Zero-point isotope shift between ¹⁰B³²S and ¹¹B³²S

The ²Σ⁺ state of ¹⁰B³²S, not rotating and with electron spin ignored, is modelled in cm⁻¹ on the whole line by

H = −6.38934 d²/dx² + V, V = 58100y² − 1000y³ − 1000y⁴ − 1000y⁵, y = 1 − e⁻ˣ < 1.

Here x = 1.7(r − 1.621) for a bond length r in Å, and the reduced mass 7.62497 u gives the kinetic coefficient K = 6.38934. V was fitted to CCSD(T)/def2-TZVPP energies from 1.40 to 1.94 Å (rms error 2 cm⁻¹ about its unrounded minimum) and made to keep a single well outside that range; the rounded numbers define H.

For ¹¹B³²S (reduced mass 8.18937 u) V is the same and K = 5.949. With E(K) the lowest eigenvalue, bound Δ = E(6.38934) − E(5.949), and the rms spread of r in ¹⁰B³²S. All claims are about this model, not about experiment.

Bounds, including derived ones and any figure marked "at least", are rounded outwards (lower ones down, upper ones up). Percentages of Δ come from the printed bounds, and ⟨V⟩ is the printed upper bound less the kinetic energy.

Sturm's theorem gives V ≥ 55100y², a Morse curve, so at each K used below

E(K) ≥ √(55100K) − K/4.

This is 591.7 for ¹⁰B³²S and 571.0 for ¹¹B³²S. The state exp(−px − be⁻ˣ) has kinetic energy Kp/2. For ¹⁰B³²S, p = 94.79 and b = 95.3 give 302.822769 and ⟨V⟩ ≈ 304.748702, so E ≤ 607.571471, with energy variance 1.152. For ¹¹B³²S, p = 98.29 and b = 98.8 give 292.363605 and ⟨V⟩ ≈ 293.955587, so E ≤ 586.319192, with energy variance 0.8868. From V ≥ 55000y², the next levels are at least 1764 and 1702. Temple's inequality subtracts 1.152/1156.4 and 0.8868/1115.7, leaving the lower bounds 607.570474 and 586.318396.

Subtracting gives 5 ≤ Δ ≤ 37 with the Morse bound. But H is linear in K, so E(K) is concave, and the slope Δ/0.44034 lies between those of chords reaching a distance h further out on either side, to fictitious masses. Errors in E are then multiplied by 0.44034/h, while curvature costs more as h grows. With h = 3, the Morse formula gives E(9.38934) ≥ 716.9 and E(2.949) ≥ 402.3, so

(716.9 − 607.571471)/3 ≤ Δ/0.44034 ≤ (586.319192 − 402.3)/3, or 16 ≤ Δ ≤ 28.

The table repeats this with three grades of bound on E, each also calculated at the fictitious masses. The last multiplies the trial state by a sextic in y (6 ms per mass), which gives [607.571118, 607.571119] and [586.318901, 586.318902] for the two real ones.

Δ from | Morse | Temple | Temple, 7 functions
subtraction | [5, 37] | [21.2512, 21.2531] | [21.252216, 21.252218]
h = 3 | [16, 28] | [18.8, 25.5] | [18.8, 25.5]
h = 0.9 | [11, 30] | [20.1, 22.6] | [20.1, 22.6]
h = 0.2 | [−15, 56] | [20.7, 21.9] | [20.7, 21.9]
h = 0.06 | [−96, 134] | [20.82, 21.71] | [20.82, 21.70]
h = 0.01 | [−677, 697] | [20.83, 21.69] | [20.86, 21.65]

With the Morse bound, chords at h = 3 narrow the width from 151% of Δ to 56%. With Temple's, subtraction (0.0089% of Δ) beats the best chords (4.0%, at h = 0.01). With 7 functions, subtraction (9.4×10⁻⁶% of Δ) beats the best chords (3.7%, at h = 0.01). The table's best ends give 21.252216 ≤ Δ ≤ 21.252218 cm⁻¹. The harmonic rule √58100·(√6.38934 − √5.949) = 21.36988 is too high by at least 0.11; less the Morse term 0.44034/4 it is 21.25980, too high by at least 0.0075.

The slope dE/dK is ⟨−d²/dx²⟩. Chords to K = 6.38934 ± 0.006, with 11 functions, put it between 47.4009 and 47.4234, so Heisenberg's inequality gives Var x ≥ 1/(4·47.4234). In the other direction, the sum rule Σₙ(Eₙ − E₀)|x₀ₙ|² = 6.38934 gives Var x ≤ 6.38934/(E₁ − E₀). From V ≥ 55000y², E₂ ≥ 2924, and Lehmann's method with 10 functions proves E₁ − E₀ ≥ 1205.1. Dividing by the scale 1.7 Å⁻¹, the rms spread of r in ¹⁰B³²S lies in [4.270, 4.284] pm. A grid solution has 4.277 pm, with 0.55% of the sum rule beyond n = 1 (both uncertified). The harmonic value 4.2595 pm is too low by at least 0.010 pm.

Gaps and ratios use the printed bounds unless stated. Intermediate decimals and uncertified values are each rounded from full precision, but the Morse term is subtracted from the harmonic rule as printed.